Certified correlations of a spin-½ Heisenberg strip with four sites, one pentagon and one hexagon per cell

Each cell n ∈ ℤ has spins aₙ, bₙ, cₙ and dₙ of length ½ (ħ = 1), and

H = Σₙ [0.5 (aₙ·bₙ + dₙ·cₙ₊₁) + aₙ·dₙ + bₙ·aₙ₊₁ + cₙ·bₙ₊₁ + 1.5 cₙ·cₙ₊₁].

Bound the mean of O = bₙ·cₙ, averaged over n, in every ground state, and then other correlations.

Bounds, including those on probabilities, are rounded outwards (lower ones down, upper ones up). Widths and probabilities come from the printed bounds.

The spectrum of O runs from −0.75 to 0.25. A matrix-product state of bond dimension χ = 48 has energy at most U = −1.8814 per cell. A ground state of H is a trial state for H + tΣₙO, so if that operator's energy is at least L(t), then t⟨O⟩ ≥ L(t) − U.

For t = 2, that operator is the sum of the translates of

K = 0.5 a₂·b₂ + a₂·d₂ + b₁·a₂ + c₁·b₂ + 1.5 c₁·c₂ + 0.5 d₁·c₂ + 0.5 b₁·c₁ + 1.5 b₂·c₂.

The sectors of K begin at −2.522 for total spin ½, −2.330 for 3/2, −0.655 for 5/2 and 1.875 for 7/2. So ⟨O⟩ ≥ (−2.522 + 1.8814)/2 ≥ −0.321.

Averaged over translations, any state's density matrix on the consecutive sites b₁, c₁, d₁, a₂, b₂, c₂, d₂, a₃, b₃, c₃, d₃ (written b₁…d₃) has equal marginals on its first and last seven spins. Minimizing the energy over all such matrices, at round values of t picked with hindsight from the optimization below, gives:

t | L(t) | ⟨O⟩
−5 | −3.030 | ≤ 0.230
−2 | −2.322 | ≤ 0.221
−1 | −2.116 | ≤ 0.235
0.5 | −1.929 | ≥ −0.096
1 | −1.955 | ≥ −0.074
2 | −2.385 | ≥ −0.252

With t optimized for each side, and shown rounded, the interval closes as follows. Each row rests on separate certificates, which are not printed. At infinite t, H drops out, which leaves a bound on O alone, such as an end of its spectrum. Widths are fractions of the operator's spectral range.

best cluster tried of each length, by L(0) | L(0) | best t (lower, upper) | ⟨O⟩ | width | time
b₁…d₂ | −2.242 | 1.45, −∞ | −0.242 to 0.25 | 49% | 0.06 s
b₁…a₃ | −2.237 | 1.45, −∞ | −0.238 to 0.25 | 49% | 0.1 s
b₁…b₃ | −2.226 | 1.51, −21 | −0.227 to 0.249 | 48% | 0.2 s
b₁…c₃ | −1.979 | 0.816, −2.25 | −0.086 to 0.225 | 31% | 0.6 s
b₁…d₃ | −1.964 | 0.807, −2.0 | −0.066 to 0.221 | 29% | 2 s

Without any U, b₁…d₃ allows −0.75 to 0.25; with U = −1.138 (χ = 1), −0.617 to 0.25; with U = −1.42 (χ = 2), −0.435 to 0.25; with U = −1.731 (χ = 4), −0.217 to 0.25; with U = −1.827 (χ = 8), −0.127 to 0.241.

The same method bounds other means. The last two columns, from the density matrix that gives L(0) and from the trial state, are uncertified.

operator | spectral range | proved on b₁…d₃ | width | at L(0) | trial state
aₙ·bₙ | 1 | −0.369 to 0.146 | 52% | −0.020 | 0.002
aₙ·dₙ | 1 | −0.720 to −0.301 | 42% | −0.559 | −0.628
bₙ·aₙ₊₁ | 1 | −0.619 to −0.091 | 53% | −0.403 | −0.299
cₙ·bₙ₊₁ | 1 | −0.642 to −0.054 | 59% | −0.410 | −0.465
cₙ·cₙ₊₁ | 1 | −0.493 to −0.080 | 41% | −0.310 | −0.292
dₙ·cₙ₊₁ | 1 | −0.494 to 0.084 | 58% | −0.232 | −0.108
bₙ·cₙ | 1 | −0.066 to 0.221 | 29% | 0.105 | 0.152
cₙ·dₙ | 1 | −0.164 to 0.185 | 35% | 0.055 | 0.029
dₙ·aₙ₊₁ | 1 | −0.271 to 0.170 | 44% | 0.014 | 0.032

These averages over n have consequences. The spins aₙ and dₙ are entangled for at least some n, as −0.301 < −0.25, the limit for separable states, and form a singlet with mean probability 55.1 to 97.0%. The signs of ⟨aₙ·bₙ⟩, ⟨dₙ·cₙ₊₁⟩, ⟨bₙ·cₙ⟩, ⟨cₙ·dₙ⟩ and ⟨dₙ·aₙ₊₁⟩ stay open.